An electron and a repulsive charge in a spherical cavity: Temple and Lehmann bounds

In effective atomic units, H = −½∇² + 1/r acts in the 3D continuum region r < 2, with ψ = 0 at r = 2. Enclose E, the lowest level with ℓ = 3. Levels are counted within that sector.

Bounds, including intermediate ones, are rounded outwards (lower ones down, upper ones up). Gaps and percentages come from the printed numbers.

If E < ρ ≤ E₂, the second level, then (H − E)(H − ρ) ≥ 0. That gives Temple's E ≥ ⟨H⟩ − variance/(ρ − ⟨H⟩) whenever ⟨H⟩ < ρ. Since 1/r ≥ 0.5, and the second level without it is at least 13.56, E₂ ≥ 14.06. Rounding down, take ρ = 14.

Put r = 2x and write the radial function as r³ f(x). On 0 < x < 1,
  Hf = [−x f″ − 8f′ + 4f]/(8x).
The measure is x⁸ dx, and f needs f(1) = 0. The first three basis functions are
  f₁ = 1 − x,  Hf₁ = (3/2)/x − 1/2
  f₂ = x − x²,  Hf₂ = −1/x + 11/4 − ½x
  f₃ = x² − x³,  Hf₃ = −9/4 + (17/4)x − ½x²
i, j | ⟨fᵢ, fⱼ⟩ | ⟨fᵢ, Hfⱼ⟩ | ⟨Hfᵢ, Hfⱼ⟩
1, 1 | 1/495 | 11/720 | 163/1008
1, 2 | 1/660 | 2/165 | 3079/20160
2, 2 | 1/858 | 1/99 | 2141/13860
1, 3 | 1/858 | 13/1320 | 1549/10560
2, 3 | 1/1092 | 293/34320 | 1231/7920
3, 3 | 1/1365 | 179/24024 | 1387/8580

Alone, f₁ has ⟨H⟩ = 121/16 ≈ 7.56 and variance 22.85. Subtracting 22.85/6.44 ≈ 3.55 gives E ≥ 4.01.
The 2×2 secular equation 6ε² − 151ε + 754 = 0 has roots 6.8673 and 18.300 (rounded up), so E ≤ 6.8673. Lehmann's vector, which maximizes the Temple bound, is near
  f = 11f₁ − 9f₂ = 11 − 20x + 9x²,
  Hf = (51/2)/x − 121/4 + (9/2)x,
with ⟨H⟩ = 27469/4000 ≈ 6.86725 and variance 0.1671. Subtracting 0.1671/7.133 ≈ 0.02343 gives E ≥ 6.8438.
The 3×3 secular equation 768ε³ − 43888ε² + 664664ε − 2742649 = 0 has roots 6.8628, 14.572 and 35.712 (rounded up), so E ≤ 6.8628. Lehmann's vector is near
  f = 17f₁ − 15f₂ + f₃ = 17 − 32x + 16x² − x³,
  Hf = (81/2)/x − 52 + (47/4)x − ½x²,
with ⟨H⟩ = 426931/62152 ≈ 6.8691 and variance 0.1773. Subtracting 0.1773/7.131 ≈ 0.0249 gives E ≥ 6.8442.

More polynomials close the gap, which is given relative to Δ = E₂ − E ≈ 7.63:
functions | Ritz upper | Temple with Ritz's vector | Lehmann lower | gap/Δ | seconds
1 | 7.6 | 4.0 | 4.0 | 0.47 | 0.001
2 | 6.868 | 6.843 | 6.844 | 0.0031 | 0.002
3 | 6.863 | 6.809 | 6.844 | 0.0025 | 0.003
4 | 6.85837 | 6.85824 | 6.85826 | 1.4e-5 | 0.004
6 | 6.85835475 | 6.85835452 | 6.85835457 | 2.4e-8 | 0.006

The lower bound that each floor gives, with three functions (the last is min Hψ/ψ for a polynomial with one node):
floor | ρ | Lehmann
potential's minimum | 14.06 | 6.8444
local energy | 14.49 | 6.8459
At ρ = 14, raising the lower bound from 6.844 to 6.85835457 closes 76% of the 3-function gap.

Local-energy bounds on the same level as the outer wall moves:
outer wall's r | lower | upper
1.4 | 13.5362 | 13.5363
1.8 | 8.3743 | 8.3744
2 | 6.8583 | 6.8584
2.6 | 4.1913 | 4.1914